A lower bound on the ¹S energy of P¹¹⁺ from three moments of the distance between electrons

In P¹¹⁺, N = 4 electrons move around a fixed nucleus of charge Z = 15. In atomic units their nonrelativistic Hamiltonian is H = Σ h_i + Σ 1/r_ij, with h = −½∇² − Z/r and the second sum over the 6 pairs. We bound E, the lowest energy with total spin S = 0, orbital angular momentum L = 0 and even parity, in the continuum and not just in a basis set. H conserves those and the z components of S and L, so we fix them all. States and levels of H always mean those of this sector. Working is shown rounded, but the final bounds have been verified in interval arithmetic from the exact integrals. Bounds on E are rounded outwards, and the windows between them come from the printed numbers. Some other working uses unrounded values, so its last digits may not match, and a number printed as zero may only be small.

Shells and pairs
The levels of h are −Z²/2n², which is −112.5 for the K shell (1s) and −28.125 for the L shell (2s and 2p). Call everything orthogonal to them external, or X. There h ≥ −Z²/18 = −12.50. The lowest occupation of the shells is K²L², with a one-electron energy of −(5/4)Z² = −281.25. It has two ¹S terms, from the configurations A = 1s² 2s² and B = 1s² 2p².

The mean of any function of r₁₂ in a pair state is a combination of the direct and exchange radial integrals F^k and G^k of its k-th Legendre component. For Z = 1 these are:
integral | r₁₂ | 1/r₁₂ | 1/r₁₂²
F⁰(1s,1s) | 35/16 | 5/8 | 2/3
F⁰(1s,2s) | 1007/162 | 17/81 | 0.09007
G⁰(1s,2s) | −896/19683 | 16/729 | 512/10935
F⁰(1s,2p) | 2549/486 | 59/243 | 0.08833
G¹(1s,2p) | −896/2187 | 112/2187 | 256/3645
F⁰(2s,2s) | 2167/256 | 77/512 | 4/105
G¹(2s,2p) | −837/256 | 45/512 | 3/56
F⁰(2p,2p) | 1815/256 | 93/512 | 11/210
F²(2p,2p) | −165/256 | 45/512 | 2/21

They scale as 1/Z, Z and Z². Here are the pair states at Z = 15, with the mean number of pairs that the ¹S terms have in each.
pair | number in A | number in B | integrals | ⟨r₁₂⟩ | ⟨1/r₁₂⟩ | ⟨1/r₁₂²⟩
1s² ¹S | 1 | 1 | F⁰ | 0.1458 | 9.375 | 150.0
1s2s ¹S | 1 | 0 | F⁰ + G⁰ | 0.4114 | 3.477 | 30.80
1s2s ³S | 3 | 0 | F⁰ − G⁰ | 0.4174 | 2.819 | 9.730
1s2p ¹P° | 0 | 1 | F⁰ + (1/3)G¹ | 0.3406 | 3.898 | 25.14
1s2p ³P° | 0 | 3 | F⁰ − (1/3)G¹ | 0.3588 | 3.386 | 14.61
2s² ¹S | 1 | 0 | F⁰ | 0.5643 | 2.256 | 8.571
2p² ¹S | 0 | 1 | F⁰ + (2/5)F² | 0.4555 | 3.252 | 20.36
The pairs 2s² ¹S and 2p² ¹S have the same symmetry. The element between them, −G¹(2s,2p)/√3, is 0.1258 for r₁₂, −0.7612 for 1/r₁₂ and −6.959 for 1/r₁₂². That is all that connects A and B.

The upper bound
Summed over the pairs, the repulsion is 9.375 + 3.477 + 3·2.819 + 2.256 = 23.57 in A, likewise 26.68 in B, and −0.76 between them. The lower eigenvalue of that matrix is 23.39, so the hydrogenic state has the energy −257.86. With Z − q in place of Z in its orbitals, it has −(5/4)(Z² − q²) + 1.559(Z − q). That is least at q = 0.624, and gives E ≤ −258.34. Hydrogenic orbitals with the separate charges 14.7 for 1s and 13.8 for 2s, made orthogonal in order of n, give E ≤ −258.40 from A alone.

A first lower bound
Bazley's inequality says that 1/r₁₂ ≥ Π(Π r₁₂ Π)⁻¹Π for any projector Π on pair states. For each pair we may choose Π according to where the other electrons are, since that commutes with everything that acts on the pair. Take Π to project on the KK, KL or LL pair states, whichever makes the number of K electrons 2. The resulting Hamiltonian conserves the occupation of the shells. With two K electrons, each pair within the K and L shells keeps a repulsion of 1/⟨r₁₂⟩. The exception is 2s² ¹S with 2p² ¹S, whose 2 × 2 matrix has to be inverted. That gives them 1.888 and 2.340, with −0.5218 between them. All other pairs keep nothing.

In K²L² the repulsion kept is 6.857 + 2.431 + 3·2.396 + 1.888 = 18.36 in A, likewise 20.50 in B, and −0.52 between them. The lower eigenvalue of that matrix is 18.24, which gives an energy of −263.01. In K²LX, the K and L electrons must have spin 1/2. Of such terms, 1s² 2s ²S keeps the least repulsion, 6.857 + (1/2)·2.431 + (3/2)·2.396 = 11.67. In the same way, each other occupation that occurs in the sector has a floor under its energy.
occupation | one-electron energy ≥ | lowest term | repulsion kept | floor
K²LX | −265.62 | 1s² 2s ²S | 11.67 | −253.96
K²X² | −250.00 | 1s² ¹S | 6.86 | −243.14
KL³ | −196.88 | – | 0 | −196.88
KL²X | −181.25 | – | 0 | −181.25
KLX² | −165.62 | – | 0 | −165.62
L⁴ | −112.50 | – | 0 | −112.50
L³X | −96.88 | – | 0 | −96.88
L²X² | −81.25 | – | 0 | −81.25
Of the remaining occupations that symmetry doesn't rule out, KX³ has the lowest floor, −150.00.
Every floor is higher, so E ≥ −263.01.

Spending the spare energy
The other occupations have energy to spare, and we can trade it for more repulsion in the lowest one. Write V = 1/r₁₂, W = Π(Π r₁₂ Π)⁻¹Π and Q = 1 − Π. Bazley's inequality loses Δ = ΠVΠ − W. For any operator Y, expanding (1 − r₁₂Y)†V(1 − r₁₂Y) ≥ 0 gives V ≥ Y + Y† − Y†r₁₂Y. With Y = (1 − τ)W + τVΠ, that is V ≥ ΠVΠ − (1 − τ)²Δ + τ(QVΠ + ΠVQ). The last term takes the pair out of Π, and we remove it by completing a square with any κ > 0:
V ≥ ΠVΠ − (1 − τ)²Δ − τ²σ²/κ − κQ, where σ² = ΠV²Π − (ΠVΠ)².
The best τ is Δκ/(Δκ + σ²), which recovers τΔ. In return, a pair that is outside Π now attracts with strength κ. We use this only where the other electrons' shells are those of K²L² less a pair in Π, with its own κ and τ for KK, KL and LL pairs, and keep Bazley's inequality elsewhere.

For example, 1s2s ³S has Δ = 2.819 − 1/0.4174 = 0.423 and σ² = 9.730 − 2.819² = 1.78. For small κ a class of pairs recovers about κΔ²/σ². Summed over the pairs:
pairs | Δ | σ² | Δ²/σ² in A
KK | 2.52 | 62.1 | 0.10
KL | 2.32 in A, 2.76 in B | 24.1 in A, 19.4 in B | 0.22
LL | 0.367 in A, 0.912 in B, −0.239 between | 2.90 in A, 9.20 in B, −2.77 between | 0.047

Each other occupation pays for every pair whose removal leaves the same shells as removing a pair from K²L². Its spare energy, the height of its floor above −263.01, has to cover both that payment and the gain in the bound.
occupation | spare energy | payment
K²LX | 9.05 | 2κ_KL + κ_LL
K²X² | 19.86 | κ_LL
KL³ | 66.13 | 3κ_KK + 3κ_KL
KL²X | 81.76 | κ_KK + 2κ_KL
KLX² | 97.38 | κ_KL
L⁴ | 150.5 | 6κ_KK
L³X | 166.1 | 3κ_KK
L²X² | 181.8 | κ_KK

The occupation with the least to spare for each payment is K²LX. A unit of its spare energy buys at first 0.22/2 = 0.11 from KL pairs or 0.047 from LL pairs. It pays nothing for KK pairs, so only the other occupations limit κ_KK. We optimize the prices in several forms, to two digits, and note which occupation has the least left over.
form | κ_KK | κ_KL | κ_LL | least left over | gain
all equal | 2.7 | 2.7 | 2.7 | K²LX | 0.82
only KK pairs | 21 | 0 | 0 | KL³ | 1.16
only KK and KL pairs | 17 | 3.7 | 0 | K²LX | 1.65
only KK and LL pairs | 21 | 0 | 7.7 | K²LX | 1.31
all free | 17 | 3.7 | 0 | K²LX | 1.65

The proof
KK pairs: σ²/κ is 62.1/17 = 3.65, so take τ = 0.41 ≈ 2.52/(2.52 + 3.65). The loss is 0.59²·2.52 + 0.41²·3.65 = 1.49.
KL pairs: σ²/κ is 24.1/3.7 = 6.50, so take τ = 0.26 ≈ 2.32/(2.32 + 6.50). The loss is 0.74²·2.32 + 0.26²·6.50 = 1.71 in A, 1.86 in B.
LL pairs: with κ = τ = 0, the loss is still 0.367 in A, 0.912 in B, −0.239 between.
So K²L² keeps a repulsion of 20.00 in A, 22.42 in B and −0.52 between them, with the lower eigenvalue 19.89, for an energy of −261.36. After paying, the lowest other floors are −253.96 − 2·3.7 = −261.36 for K²LX, −196.88 − 3·17 − 3·3.7 = −258.98 for KL³ and −243.14 for K²X².

Result
−261.36 ≤ E ≤ −258.40. The window of 2.96 is 13% of the hydrogenic state's repulsion, where Bazley's inequality alone left 4.61.